Bosons with attraction between neighbours on the comb at filling 1

Each site of the infinite comb (a backbone of A sites, each with one B site hanging from it) holds any number of bosons, n = b†b. An A site (1/2 of all) has 2 backbone bonds and 1 tooth bond, and a B site has 1 tooth bond.
H = −Σ_backbone K_ij − 2 Σ_tooth K_ij − (1/8) Σ_backbone n_i n_j − ¼ Σ_tooth n_i n_j + Σ u_i, with K_ij = b_i†b_j + h.c. and u = (3/2)n(n − 1).
Bound e, the lowest energy per site at mean density ⟨n⟩ = 1.

Bounds and percentage ranges are rounded outwards (lower ends down, upper ends up). Gaps and other percentages come from the printed numbers.

Anderson's bound writes H as a sum of overlapping cluster Hamiltonians h, each at least its lowest level. A chemical potential handles the density: replacing u by v = u + 1.75n shifts e by 1.75. Each h conserves N = Σ n, so small N can be diagonalized (levels at or near the minimum are rounded down, to certified floors). For the tail of large N, h is bounded by a sum of one-site floors, since ±K_ij ≤ n_i + n_j, and 2n_i n_j ≤ n_i² + n_j².
A backbone bond has h = −K₁₂ − (1/8)n₁n₂ + ¼(v₁ + v₂). On |1, 1⟩, |2, 0⟩ (symmetrized) it is [3/4, −2; −2, 13/8]. For N = 0…4 the lowest levels are 0, −0.563, −0.86, −0.8651, −0.573. For whole n the floor is 0.3125n² − 0.9375n ≥ 0.6n − 1.825 on each end, so h ≥ 0.6N − 3.65, which is at least −0.65 from N = 5 on.
A tooth bond, from A to B, has h = −2K₁₂ − ¼n₁n₂ + ½v₁ + v₂. On |0, 2⟩, |1, 1⟩, |2, 0⟩ it is [13/2, −2√2, 0; −2√2, 19/8, −2√2; 0, −2√2, 13/4]. For N = 0…3 the lowest levels are 0, −0.735, −0.737, 0.096. For whole n the floor is 0.625n² − 1.875n ≥ 2n − 6 on A and 1.375n² − 1.75n ≥ 2n − 2.375 on B, so h ≥ 2N − 8.375, which is at least −0.375 from N = 4 on.
So e ≥ −1.75 + 1/2 × (−0.8651) + 1/2 × (−0.737) ≥ −2.552.

For the star of bonds around an A site, let h be 0.78u + 0.79n at the centre, plus the mean of 0.22u + 0.42n − K − 0.125n n_centre over its 2 backbone neighbours, plus u + 1.21n − 2K − 0.25n n_centre for its tooth neighbour. For N = 0…8 the lowest levels are 0, −1.213, −1.823, −2.154, −2.31, −2.3118, −2.166, −1.878, −1.448, and none is below −0.880 from there to N = 12. For whole n the floor is 0.9825n² − 3.38n ≥ 0.6n − 4.03 on the centre, 0.13375n² − 0.455n ≥ 0.6n − 2.08 on each of 2 tips and 1.375n² − 2.29n ≥ 0.6n − 1.515 on one tip, so h ≥ 0.6N − 9.705, which is at least −1.905 from N = 13 on. The stars add up to H with u replaced by u + 1.21n, so e ≥ −1.21 + 1/2 × (−2.3118) ≥ −2.366.

Trial states bound e from above. The best Gutzwiller product of one-site states that was found has probabilities P(0), P(1), … ≈ 0.193, 0.470, 0.273, 0.058, 0.006, <0.001, … with |⟨b⟩| = 1.07 on A, and 0.361, 0.504, 0.125, 0.010, <0.001, … with |⟨b⟩| = 0.85 on B. From its unrounded amplitudes, on-site energy 0.9625, neighbours' interaction −0.2115 and hopping −2.9377 give e ≤ −2.186. Products of clusters of 2 sites, holding all the tooth bonds, give −2.245. Matrix-product states of bond dimension 2, 4, 8 and 12 give −2.275, −2.290, −2.291 and −2.291.

In the table, a cluster's bonds first have equal weights within a class, each with its share of its ends. Then each u, n, K_ij and n_i n_j gets its own weight. The chemical potential is optimized for every entry. Sectors up to the listed N (lower for a row's smaller clusters) are certified one by one, on symmetric states, which hold the lowest level by Perron–Frobenius. A double star is a bond and every bond that touches it. An asterisk means that the tail's floor is reached, so a higher N could do better. Gaps from the reweighted bounds to −2.291 are relative to T = 2.95, the size of the hopping energy in the matrix-product state.
clusters | sites | N ≤ | states in the largest sector | e ≥ (equal) | e ≥ (reweighted) | gap | seconds
bonds | 2, 2 | 24 | 25 | −2.551 | −2.521 | 7.8% | 0.3
stars | 4 | 13 | 308 | −2.367 | −2.366 | 2.5% | 0.6
sections 2 sites long | 4 | 10 | 146 | −2.393 | −2.393 | 3.5% | 0.1
sections 3 sites long | 6 | 15 | 7872 | −2.347 | −2.341 | 1.7% | 1
double stars | 6, 4 | 23 | 49140 | −2.352 | −2.331* | 1.4% | 19

For the double stars, leaving the weights of n, of u or of the bonds unoptimized gives −2.335, −2.344 or −2.349. With all weights free, also making equivalent sites agree on every P(n) up to n = 4 adds nothing visible. Thus −2.331 ≤ e ≤ −2.291, and the Gutzwiller bound is too high by 3.5% to 5.0% of T.

With the hopping scaled by s, using reweighted sections 3 sites long:
s | e ≥ | Gutzwiller e ≤ | its largest |⟨b⟩|
1/4 | −0.388 | −0.268 | 0.77
1/2 | −0.929 | −0.799 | 0.97
3/4 | −1.610 | −1.467 | 1.03
5/4 | −3.095 | −2.931 | 1.09
3/2 | −3.862 | −3.692 | 1.10
2 | −5.422 | −5.240 | 1.12
As e is concave in s, the true hopping energy at s = 1 is at least (−5.422 + 2.291)/1 = −3.131 and at most (−2.291 + 0.929)/0.5 = −2.724.